Low levels of a power plus a logarithm in two dimensions, bounded by tangent power laws

In the continuum in two dimensions, H = −∇² + V(r) (ħ = 1, mass ½), with V(r) = ln r − 15/r. A level (n,ℓ) has n radial nodes and angular momentum ℓ. Bound (0,0), (0,1), (1,0), (0,2), (1,1), (0,3), (1,2), (2,1) and (3,0), with errors relative to each level's kinetic energy.

Bounds are rounded outwards (lower ones down, upper ones up). Errors and gaps come from the printed numbers.

Here V′ = 15/r² + 1/r is positive, and V″ = −(30 + r)/r³. If V is a convex function of h(r), each tangent c + a h lies below V and bounds every level from below, by min–max. Concavity gives upper bounds. Any contact radius t is valid. The tables round the best t, and give the tangent's a and c, the level in the potential a h, and the bound that results. Errors are measured from the middle of the node count's intervals, in the last table.

For h = −1/r, rV″ + 2V′ = 1/r is positive, so V is convex in h. Then a = 15 + t and c = 1 + ln(t). The Coulomb levels give E ≥ c − 0.25a²/N², with N = n + ℓ + 0.5. This is best where t³V′ = 15t + t² equals 2N².
level | N | t | a | c | level of a h | lower | error
(0,0) | 0.5 | 0.033 | 15.0330 | −2.411 | −225.991 | −228.41 | 0.19%
(0,1) | 1.5 | 0.29 | 15.290 | −0.238 | −25.976 | −26.22 | 0.63%
(1,0) | 1.5 | 0.29 | 15.290 | −0.238 | −25.976 | −26.22 | 1.3%
(0,2) | 2.5 | 0.79 | 15.790 | 0.7643 | −9.9730 | −9.209 | 0.96%
(1,1) | 2.5 | 0.79 | 15.79 | 0.764 | −9.973 | −9.21 | 2.5%
(0,3) | 3.5 | 1.49 | 16.490 | 1.3988 | −5.5494 | −4.151 | 1.2%
(1,2) | 3.5 | 1.49 | 16.49 | 1.3988 | −5.5494 | −4.16 | 3.6%
(2,1) | 3.5 | 1.49 | 16.49 | 1.3988 | −5.5494 | −4.16 | 5.2%
(3,0) | 3.5 | 1.49 | 16.49 | 1.3988 | −5.5494 | −4.16 | 5.9%

For h = r², rV″ − V′ = −45/r² − 2/r is negative, so V is concave in h. Then a = 0.5(15 + t)/t³ and c = −22.5/t − 0.5 + ln(t). The oscillator gives E ≤ c + M√a, with M = 4n + 2ℓ + 2. This is best where t³V′ = 15t + t² equals 0.5M².
level | M | t | a | c | level of a h | upper | error
(0,0) | 2 | 0.132 | 3290 | −173.0 | 114.7 | −58 | 75%
(0,1) | 4 | 0.52 | 55.19 | −44.42 | 29.72 | −14.7 | 44%
(1,0) | 6 | 1.12 | 5.737 | −20.48 | 14.37 | −6.1 | 76%
(0,2) | 6 | 1.12 | 5.7369 | −20.476 | 14.371 | −6.10 | 30%
(1,1) | 8 | 1.89 | 1.2509 | −11.768 | 8.947 | −2.82 | 62%
(0,3) | 8 | 1.89 | 1.2509 | −11.768 | 8.947 | −2.82 | 23%
(1,2) | 10 | 2.8 | 0.4054 | −7.506 | 6.367 | −1.13 | 51%
(2,1) | 12 | 3.8 | 0.1713 | −5.086 | 4.967 | −0.11 | 68%
(3,0) | 14 | 4.9 | 0.08457 | −3.503 | 4.071 | 0.57 | 79%

For h = ln r, rV″ + V′ = −15/r² is negative, so V is concave in h. Then a = 15/t + 1 and c = −15(1 + ln(t))/t. By scaling, E ≤ c + a[ε − ½ ln a], where ε is a node-count bound for −∇² + ln r.
level | ε | t | a | c | level of a h | upper | error
(0,0) | 0.52651 | 0.07 | 215.3 | 355.6 | −464.9 | −109 | 53%
(0,1) | 1.3862 | 0.38 | 40.47 | −1.28 | −18.78 | −20.0 | 23%
(1,0) | 1.6613 | 0.65 | 24.08 | −13.14 | 1.70 | −11.4 | 56%
(0,2) | 1.8444 | 0.92 | 17.304 | −14.945 | 7.249 | −7.69 | 14%
(1,1) | 2.0095 | 1.26 | 12.905 | −14.656 | 9.430 | −5.22 | 37%
(0,3) | 2.1579 | 1.65 | 10.091 | −13.643 | 10.112 | −3.53 | 10%
(1,2) | 2.2759 | 2 | 8.5000 | −12.699 | 10.250 | −2.44 | 27%
(2,1) | 2.3944 | 2.5 | 7.000 | −11.498 | 9.950 | −1.54 | 42%
(3,0) | 2.5155 | 3.1 | 5.839 | −10.313 | 9.536 | −0.77 | 55%

A validated node count gives the true levels. They are shown with the gap between the best bounds above, the uncertified kinetic energy and mean radius, and the local power 1 + rV″/V′ there:
level | E between | envelope gap | ⟨T⟩ | ⟨r⟩ | power
(0,0) | −227.980 and −227.979 | 53% | 226 | 0.0665 | −1.00
(0,1) | −26.057 and −26.056 | 24% | 26.0 | 0.391 | −0.97
(1,0) | −25.889 and −25.888 | 57% | 26.0 | 0.459 | −0.97
(0,2) | −9.1131 and −9.1130 | 15% | 9.97 | 0.946 | −0.94
(1,1) | −8.962 and −8.961 | 40% | 9.98 | 1.14 | −0.93
(0,3) | −4.0823 and −4.0822 | 11% | 5.55 | 1.69 | −0.90
(1,2) | −3.963 and −3.962 | 31% | 5.55 | 2.00 | −0.88
(2,1) | −3.873 and −3.872 | 47% | 5.55 | 2.20 | −0.87
(3,0) | −3.835 and −3.834 | 61% | 5.55 | 2.28 | −0.87

Of the eight steps between these levels in order of energy, the envelopes prove (0,0) < (0,1), (1,0) < (0,2) and (1,1) < (0,3).